Bazley against Temple for masses 3, 1 and 50 and charges −1, −1 and 4

In the 3D continuum (ħ = 1), three particles with masses 3, 1 and 50 and charges −1, −1 and 4 have
H = p₁²/6 + p₂²/2 + p₃²/100 + 1/r₁₂ − 4/r₁₃ − 4/r₂₃.
E is the bottom of the spectrum at zero total momentum.

Final and intermediate bounds are rounded outwards (lower ones down, upper ones up), with the masses around a fixed centre rounded up. Gaps come from the printed bounds.

1. Bazley's projection. Since p₃² = (p₁ + p₂)² = 2p₁²/3 − 2p₂² + 3((1/3)p₁ + p₂)², the kinetic energy is at least that of masses 2.89 and 1.05 around a fixed centre. Without 1/r₁₂ the ground state is exp(−11.56r₁₃ − 4.2r₂₃), at −23.12 − 8.4 = −31.52, and the next level is 6.3 higher. That alone gives E ≥ −31.52. The bare ground state has ⟨r₁₂⟩ = 3/23.12 + 3/8.4 − (3·11.56² + 7·11.56·4.2 + 3·4.2²)/(2·15.76³) ≤ 0.3856, so by Cauchy–Schwarz 1/r₁₂ is at least 1/0.3856 times its projector. That lifts this one state and leaves the next level where it is.
E ≥ −31.52 + min(1/0.3856, 6.3) ≥ −28.927. It also shows that H's second level is at least −25.22.

2. Unscreened exponents. For ψ = exp(−11.3r₁₃ − 3.92r₂₃),
Hψ/ψ = −22796573/750000 − 11/(1500r₁₃) − 0.0016/r₂₃ + 1/r₁₂ − 0.88592·cos θ, with θ the angle at 3.
1/r₁₃ has mean and standard deviation 11.3, and 1/r₂₃ has 3.92; cos θ has mean 0 and variance 1/3. These are independent. Particle 2's cloud has the potential 1/r − (3.92 + 1/r)e^(−7.84r), and ⟨1/r₁₂²⟩ = ∫k dk/((1 + k²/510.76)(1 + k²/61.4656))².
⟨1/r₁₂⟩ = 11.3·3.92·(11.3² + 3·11.3·3.92 + 3.92²)/15.22³ ≈ 3.466907
⟨1/r₁₂²⟩ = 2·44.296²·143.0564/112.3236² − 8·44.296⁴·ln(11.3/3.92)/112.3236³ ≈ 21.48656, so Var(1/r₁₂) ≈ 9.4671
⟨1/(r₁₂r₁₃)⟩ = 11.3²·3.92·19.14/15.22² ≈ 41.35762, so their covariance is about 2.1816
⟨1/(r₁₂r₂₃)⟩ = 3.92²·11.3·26.52/15.22² ≈ 19.87901, so their covariance is about 6.2887
⟨cos θ/r₁₂⟩ = 44.296²/15.22³ ≈ 0.55653
H's mean is −22796573/750000 − (11/1500)·11.3 − 0.0016·3.92 + 3.466907, between −27.018 and −27.017, so E ≤ −27.017. Its variance, about ((11/1500)·11.3)² + (0.0016·3.92)² + 0.88592²/3 + 9.4671 − (11/750)·2.1816 − 0.0032·6.2887 − 1.77184·0.55653, is at most 8.698.
Temple's inequality, mean − variance/(second level − mean), gives E ≥ −27.018 − 8.698/(27.017 − 25.22) ≥ −31.859.

3. Screened exponents. For ψ = exp(−11.2r₁₃ − 3.1r₂₃),
Hψ/ψ = −162373/6000 − 16/(375r₁₃) − 0.838/r₂₃ + 1/r₁₂ − 0.6944·cos θ.
1/r₁₃ has mean and standard deviation 11.2, and 1/r₂₃ has 3.1.
⟨1/r₁₂⟩ = 11.2·3.1·(11.2² + 3·11.2·3.1 + 3.1²)/14.3³ ≈ 2.84021
⟨1/r₁₂²⟩ = 2·34.72²·135.05/115.83² − 8·34.72⁴·ln(11.2/3.1)/115.83³ ≈ 14.6593, so Var(1/r₁₂) ≈ 6.5925
⟨1/(r₁₂r₁₃)⟩ = 11.2²·3.1·17.4/14.3² ≈ 33.0883, so their covariance is about 1.2779
⟨1/(r₁₂r₂₃)⟩ = 3.1²·11.2·25.5/14.3² ≈ 13.4218, so their covariance is about 4.6171
⟨cos θ/r₁₂⟩ = 34.72²/14.3³ ≈ 0.41224
H's mean is −162373/6000 − (16/375)·11.2 − 0.838·3.1 + 2.84021, between −27.298 and −27.297, so E ≤ −27.297. Its variance, about ((16/375)·11.2)² + (0.838·3.1)² + 0.6944²/3 + 6.5925 − (32/375)·1.2779 − 1.676·4.6171 − 1.3888·0.41224, is at most 5.311.
Temple's inequality gives E ≥ −27.298 − 5.311/(27.297 − 25.22) ≥ −29.856.

4. Retuned exponents, aimed at Temple's bound. For ψ = exp(−11.3r₁₃ − 3.3r₂₃),
Hψ/ψ = −421687/15000 − 11/(1500r₁₃) − 0.634/r₂₃ + 1/r₁₂ − 0.7458·cos θ.
1/r₁₃ has mean and standard deviation 11.3, and 1/r₂₃ has 3.3.
⟨1/r₁₂⟩ = 11.3·3.3·(11.3² + 3·11.3·3.3 + 3.3²)/14.6³ ≈ 3.00092
⟨1/r₁₂²⟩ = 2·37.29²·138.58/116.8² − 8·37.29⁴·ln(11.3/3.3)/116.8³ ≈ 16.3013, so Var(1/r₁₂) ≈ 7.2958
⟨1/(r₁₂r₁₃)⟩ = 11.3²·3.3·17.9/14.6² ≈ 35.3849, so their covariance is about 1.4745
⟨1/(r₁₂r₂₃)⟩ = 3.3²·11.3·25.9/14.6² ≈ 14.9520, so their covariance is about 5.0490
⟨cos θ/r₁₂⟩ = 37.29²/14.6³ ≈ 0.44681
H's mean is −421687/15000 − (11/1500)·11.3 − 0.634·3.3 + 3.00092, between −27.287 and −27.286, so E ≤ −27.286. Its variance, about ((11/1500)·11.3)² + (0.634·3.3)² + 0.7458²/3 + 7.2958 − (11/750)·1.4745 − 1.268·5.0490 − 1.4916·0.44681, is at most 4.776.
Temple's inequality gives E ≥ −27.287 − 4.776/(27.286 − 25.22) ≥ −29.599.

Result: −28.927 ≤ E ≤ −27.297. Relative to the trial state's total binding, 27.297, the gaps are 15.5% (no repulsion), 6.0% (Bazley), 16.7% (Temple, unscreened exponents), 9.4% (Temple, screened exponents) and 8.4% (Temple, retuned exponents). A large basis gives −27.323 (uncertified), 1.604 above the lower bound and 0.026 below the upper. By Eckart's inequality, the ground state's weight in exp(−11.2r₁₃ − 3.1r₂₃) is at least (27.297 − 25.22)/(28.927 − 25.22) ≥ 0.56.

Second case. Three particles with masses 3, 1 and 50 and charges −1/2, −1 and 4 have
H = p₁²/6 + p₂²/2 + p₃²/100 + 1/(2r₁₂) − 2/r₁₃ − 4/r₂₃.

1. Bazley's projection. Since p₃² = (p₁ + p₂)² = p₁²/3 − p₂²/2 + (3/2)((2/3)p₁ + p₂)², the kinetic energy is at least that of masses 2.95 and 1.02 around a fixed centre. Without 1/(2r₁₂) the ground state is exp(−5.9r₁₃ − 4.08r₂₃), at −5.9 − 8.16 = −14.06, and the next level is 4.425 higher. That alone gives E ≥ −14.06. The bare ground state has ⟨r₁₂⟩ = 3/11.8 + 3/8.16 − (3·5.9² + 7·5.9·4.08 + 3·4.08²)/(2·9.98³) ≤ 0.4595, so by Cauchy–Schwarz 1/(2r₁₂) is at least (1/2)/0.4595 times its projector.
E ≥ −14.06 + min((1/2)/0.4595, 4.425) ≥ −12.972. It also shows that H's second level is at least −9.635.

2. Unscreened exponents. For ψ = exp(−5.66r₁₃ − 3.92r₂₃),
Hψ/ψ = −2024473/150000 − 1/(7500r₁₃) − 0.0016/r₂₃ + 1/(2r₁₂) − 0.443744·cos θ, with θ the angle at 3.
1/r₁₃ has mean and standard deviation 5.66, and 1/r₂₃ has 3.92; cos θ has mean 0 and variance 1/3. These are independent. Particle 2's cloud has the potential 1/r − (3.92 + 1/r)e^(−7.84r), and ⟨1/r₁₂²⟩ = ∫k dk/((1 + k²/128.1424)(1 + k²/61.4656))².
⟨1/r₁₂⟩ = 5.66·3.92·(5.66² + 3·5.66·3.92 + 3.92²)/9.58³ ≈ 2.87589
⟨1/r₁₂²⟩ = 2·22.1872²·47.402/16.6692² − 8·22.1872⁴·ln(5.66/3.92)/16.6692³ ≈ 14.2087, so Var(1/r₁₂) ≈ 5.9380
⟨1/(r₁₂r₁₃)⟩ = 5.66²·3.92·13.5/9.58² ≈ 18.4723, so their covariance is about 2.1948
⟨1/(r₁₂r₂₃)⟩ = 3.92²·5.66·15.24/9.58² ≈ 14.4425, so their covariance is about 3.1690
⟨cos θ/r₁₂⟩ = 22.1872²/9.58³ ≈ 0.55990
H's mean is −2024473/150000 − (1/7500)·5.66 − 0.0016·3.92 + (1/2)·2.87589, between −12.066 and −12.065, so E ≤ −12.065. Its variance, about ((1/7500)·5.66)² + (0.0016·3.92)² + 0.443744²/3 + (1/4)·5.9380 − (1/7500)·2.1948 − 0.0016·3.1690 − 0.443744·0.55990, is at most 1.297.
Temple's inequality, mean − variance/(second level − mean), gives E ≥ −12.066 − 1.297/(12.065 − 9.635) ≥ −12.600.

3. Screened exponents. For ψ = exp(−5.4r₁₃ − 3.7r₂₃),
Hψ/ψ = −12.1335 − 0.092/r₁₃ − 0.226/r₂₃ + 1/(2r₁₂) − 0.3996·cos θ.
1/r₁₃ has mean and standard deviation 5.4, and 1/r₂₃ has 3.7.
⟨1/r₁₂⟩ = 5.4·3.7·(5.4² + 3·5.4·3.7 + 3.7²)/9.1³ ≈ 2.725349
⟨1/r₁₂²⟩ = 2·19.98²·42.85/15.47² − 8·19.98⁴·ln(5.4/3.7)/15.47³ ≈ 12.76496, so Var(1/r₁₂) ≈ 5.3374
⟨1/(r₁₂r₁₃)⟩ = 5.4²·3.7·12.8/9.1² ≈ 16.67694, so their covariance is about 1.9601
⟨1/(r₁₂r₂₃)⟩ = 3.7²·5.4·14.5/9.1² ≈ 12.94441, so their covariance is about 2.8606
⟨cos θ/r₁₂⟩ = 19.98²/9.1³ ≈ 0.52974
H's mean is −12.1335 − 0.092·5.4 − 0.226·3.7 + (1/2)·2.725349, between −12.104 and −12.103, so E ≤ −12.103. Its variance, about (0.092·5.4)² + (0.226·3.7)² + 0.3996²/3 + (1/4)·5.3374 − 0.092·1.9601 − 0.226·2.8606 − 0.3996·0.52974, is at most 1.296.
Temple's inequality gives E ≥ −12.104 − 1.296/(12.103 − 9.635) ≥ −12.630.

4. Retuned exponents, aimed at Temple's bound. For ψ = exp(−5.57r₁₃ − 3.8r₂₃),
Hψ/ψ = −38536397/3000000 − 479/(15000r₁₃) − 0.124/r₂₃ + 1/(2r₁₂) − 0.42332·cos θ.
1/r₁₃ has mean and standard deviation 5.57, and 1/r₂₃ has 3.8.
⟨1/r₁₂⟩ = 5.57·3.8·(5.57² + 3·5.57·3.8 + 3.8²)/9.37³ ≈ 2.803488
⟨1/r₁₂²⟩ = 2·21.166²·45.4649/16.5849² − 8·21.166⁴·ln(5.57/3.8)/16.5849³ ≈ 13.50954, so Var(1/r₁₂) ≈ 5.6500
⟨1/(r₁₂r₁₃)⟩ = 5.57²·3.8·13.17/9.37² ≈ 17.68482, so their covariance is about 2.0694
⟨1/(r₁₂r₂₃)⟩ = 3.8²·5.57·14.94/9.37² ≈ 13.68654, so their covariance is about 3.0333
⟨cos θ/r₁₂⟩ = 21.166²/9.37³ ≈ 0.54458
H's mean is −38536397/3000000 − (479/15000)·5.57 − 0.124·3.8 + (1/2)·2.803488, between −12.093 and −12.092, so E ≤ −12.092. Its variance, about ((479/15000)·5.57)² + (0.124·3.8)² + 0.42332²/3 + (1/4)·5.6500 − (479/15000)·2.0694 − 0.124·3.0333 − 0.42332·0.54458, is at most 1.054.
Temple's inequality gives E ≥ −12.093 − 1.054/(12.092 − 9.635) ≥ −12.522.

Result: −12.522 ≤ E ≤ −12.103. Relative to the trial state's total binding, 12.103, the gaps are 16.2% (no repulsion), 7.2% (Bazley), 4.1% (Temple, unscreened exponents), 4.4% (Temple, screened exponents) and 3.5% (Temple, retuned exponents). A large basis gives −12.119 (uncertified). By Eckart's inequality, the ground state's weight in exp(−5.4r₁₃ − 3.7r₂₃) is at least (12.103 − 9.635)/(12.522 − 9.635) ≥ 0.85.